The ground-state spin of Fe₁₀ as a polyhedron of 7 triangles and 3 pentagons

All 10 sites are Fe³⁺ (s = 5/2). H = Σ J Sᵢ·Sⱼ over 18 bonds (model values, cm⁻¹):
J = 50 on 1–9, 1–10, 2–3, 2–5, 3–8, 5–6, 6–7, 7–8, 9–10
J = 30 on 1–2, 3–4, 3–5, 3–7, 4–5, 4–7, 5–7, 6–10, 8–9
Without diagonalizing, which total spin from 0 to 25 has the least energy E(S)? M is the total Sᶻ.

Bounds, including those in the coupled state's steps, are rounded outwards (lower ones down, upper ones up). Differences and the percentage come from the printed bounds.

Lieb–Mattis fails on the loop 1–9–10–1, with its 3 antiferromagnetic bonds. A best collinear state turns 2, 4, 6, 8, 9 down and frustrates 1–10, 3–5, 3–7, 5–7, 8–9, for an energy −4500 + 2×1062.5 = −2375 and |M| = 0.

S(A) sums the spins on the sites A, and a ⊗ b → c gives the sizes of two spins and of their sum. In a coupled state Sᵢ acts as gᵢS(A) (projection theorem), with g = 1 at first. Joining A to B adds the energy K times the product S(A)·S(B), where K = Σ J gᵢgⱼ over the bonds between them:
  Align S(2,4,6) to 15/2: g = 1/3.
  Align S(3,7) to 5: g = 1/2, inner bonds 30×6.25 = 187.5.
  S₁ with S₁₀, 5/2 ⊗ 5/2 → 4: product (20 − 8.75 − 8.75)/2 = 1.25, K = 50, energy 62.5; g scales by 1/2 and 1/2.
  S(1,10) with S₉, 4 ⊗ 5/2 → 3/2: product (3.75 − 20 − 8.75)/2 = −12.5, K = 2×50×(1/2) = 50, energy −625; g scales by (20 − 12.5)/3.75 = 2 and −1.
  S(1,9,10) with S₅, 3/2 ⊗ 5/2 → 4: product (20 − 3.75 − 8.75)/2 = 3.75, K = 0, energy 0; g scales by (3.75 + 3.75)/20 = 3/8 and 5/8.
  S(1,5,9,10) with S(2,4,6), 4 ⊗ 15/2 → 7/2: product (15.75 − 20 − 63.75)/2 = −34, K = 2×30×(1/3)×(3/8) + 2×50×(1/3)×(5/8) + 30×(1/3)×(5/8) = 415/12, energy −7055/6; g scales by (20 − 34)/15.75 = −8/9 and 17/9.
  S(1,2,4,5,6,9,10) with S₈, 7/2 ⊗ 5/2 → 6: product (42 − 15.75 − 8.75)/2 = 8.75, K = 30×(1/3) = 10, energy 87.5; g scales by (15.75 + 8.75)/42 = 7/12 and 5/12.
  S(1,2,4,5,6,8,9,10) with S(3,7), 6 ⊗ 5 → 1: product (2 − 42 − 30)/2 = −35, K = 2×50×(119/324)×(1/2) + 2×30×(119/324)×(1/2) + 2×30×(−35/108)×(1/2) + 2×50×(5/12)×(1/2) = 3280/81, energy < −1417.28.
So min E ≤ 187.5 + 62.5 − 625 − 7055/6 + 87.5 − 1417.28 < −2880.6, with S = 1. A matrix-product state certifies E(1) ≤ −3044.6. Any sector with a lower bound above that is out.

Split H − 265M into solvable pieces, whose minima add up to a lower bound. M′ is a piece's own M:
  30 S₁·S₂ − 90M′ is least at 5/2 ⊗ 5/2 → 2: 30×(−5.75) − 90×2 = −352.5; likewise S₆·S₁₀ and S₈·S₉
  3 S₂·S₃ − 6M′ is least at 5/2 ⊗ 5/2 → 1: 3×(−7.75) − 6×1 = −29.25; likewise S₂·S₅, S₃·S₈, S₅·S₆, S₆·S₇ and S₇·S₈
  6 S₃·S(2,4) − 26M′ is least at 5/2 ⊗ 5 → 7/2: 6×(−11.5) − 26×(7/2) = −160; likewise S₃·S(4,8), S₅·S(2,4), S₅·S(4,6), S₇·S(4,6) and S₇·S(4,8)
  2 S₃·S(2,8) − 7M′ is least at 5/2 ⊗ 5 → 5/2: 2×(−15) − 7×(5/2) = −47.5; likewise S₅·S(2,6) and S₇·S(6,8)
  25 S(1,9,10)² − 175M′ is least at spin 5/2: 25×8.75 − 175×(5/2) = −218.75
  15 S(2,3,5)² − 61M′ is least at spin 3/2: 15×3.75 − 61×(3/2) = −35.25; likewise S(3,7,8)² and S(5,6,7)²
  9 S(2,4)·S(3,5) − 36M′ is least at 5 ⊗ 5 → 3: 9×(−24) − 36×3 = −324; likewise S(3,7)·S(4,8) and S(4,6)·S(5,7)
Bonds in several pieces get their full J: 30 + 9 + 6 + 3 + 2 = 50 on 2–3; 2×9 + 2×6 = 30 on 3–4 (and bonds equivalent by symmetry). The pieces' fields total 175 + 90 = 265 on 1, 9, 10; 90 + 61 + 36 + 2×26 + 2×7 + 2×6 = 265 on 2, 6, 8; 2×61 + 2×36 + 2×26 + 7 + 2×6 = 265 on 3, 5, 7; 3×36 + 6×26 = 264 on 4. The field missing on single spins costs at most 1×(5/2) = 2.5. Subtract the squares' s(s+1) terms, 1837.5. The sum is −3×352.5 − 6×29.25 − 6×160 − 3×47.5 − 218.75 − 3×35.25 − 3×324 − 2.5 − 1837.5 = −5472, so at M = S, E(S) ≥ −5472 + 265S. That reaches −3044.6 at S ≈ 9.16, and excludes S ≥ 10.

A moment bound minimizes ⟨H⟩ requiring only ⟨O†O⟩ ≥ 0 for spin polynomials O of a given degree (at degree 3, scalars and vectors on connected sites), and that S² acts as S(S+1) in the moments used. Optimality adds two facts about a sector's lowest state: ⟨[H, Sᵢ·Sⱼ×Sₖ]⟩ = 0, and ⟨[O, [H, O]]⟩ ≥ 0 for O = Σ c Sᵢ·Sⱼ. Certified bounds on E(S) (costs are for S = 1), with a dash where one wasn't run:
S | multiplets | degree 1 (12 moments, <0.1 s) ≥ | degree 2 (216, 0.1 s) ≥ | + optimality (216, 0.3 s) ≥ | + degree 3 (1279, 3 s) ≥ | trial ≤
0 | 70,146 | −3542.3 | −3064.4 | −3056.9 | −3034.8 | −3015.1
1 | 204,050 | −3593.3 | −3096.1 | −3087.4 | −3062.5 | −3044.6
2 | 319,725 | −3587.6 | −3090.5 | −3079.9 | −3049.2 | −3021.5
3 | 407,925 | −3550.5 | −3048.6 | −3035.3 | – | –
4 | 463,155 | −3485.0 | −2971.9 | – | – | –
5 | 484,155 | −3392.6 | −2866.2 | – | – | –
6 | 473,670 | −3274.3 | −2733.9 | – | – | –
7 | 437,590 | −3130.8 | −2576.3 | – | – | –
8 | 383,670 | −2962.5 | – | – | – | –
9 | 320,166 | −2769.7 | – | – | – | –
The spins not listed are already excluded.

Degree 1 removes S = 8 and 9; degree 2 removes S = 4 to 7; optimality removes S = 3; degree 3 removes S = 0. E(1) is enclosed to 17.9 cm⁻¹ (0.59% of 3044.6). The bounds don't decide between S = 1 and 2. The trial energy for S = 2 is 23.1 cm⁻¹ above that for 1, and E(2) is enclosed to 27.7. The collinear 0 is ruled out.

Uncertified mean ⟨Sᶻᵢ⟩ at M = S = 1 in the last relaxation (trial state in brackets): −0.19 (−0.19) on {1,9,10}, 1.12 (1.15) on {2,6,8}, −1.08 (−1.10) on {3,5,7}, 1.45 (1.44) on {4}. Over all sites they add up to M, apart from rounding.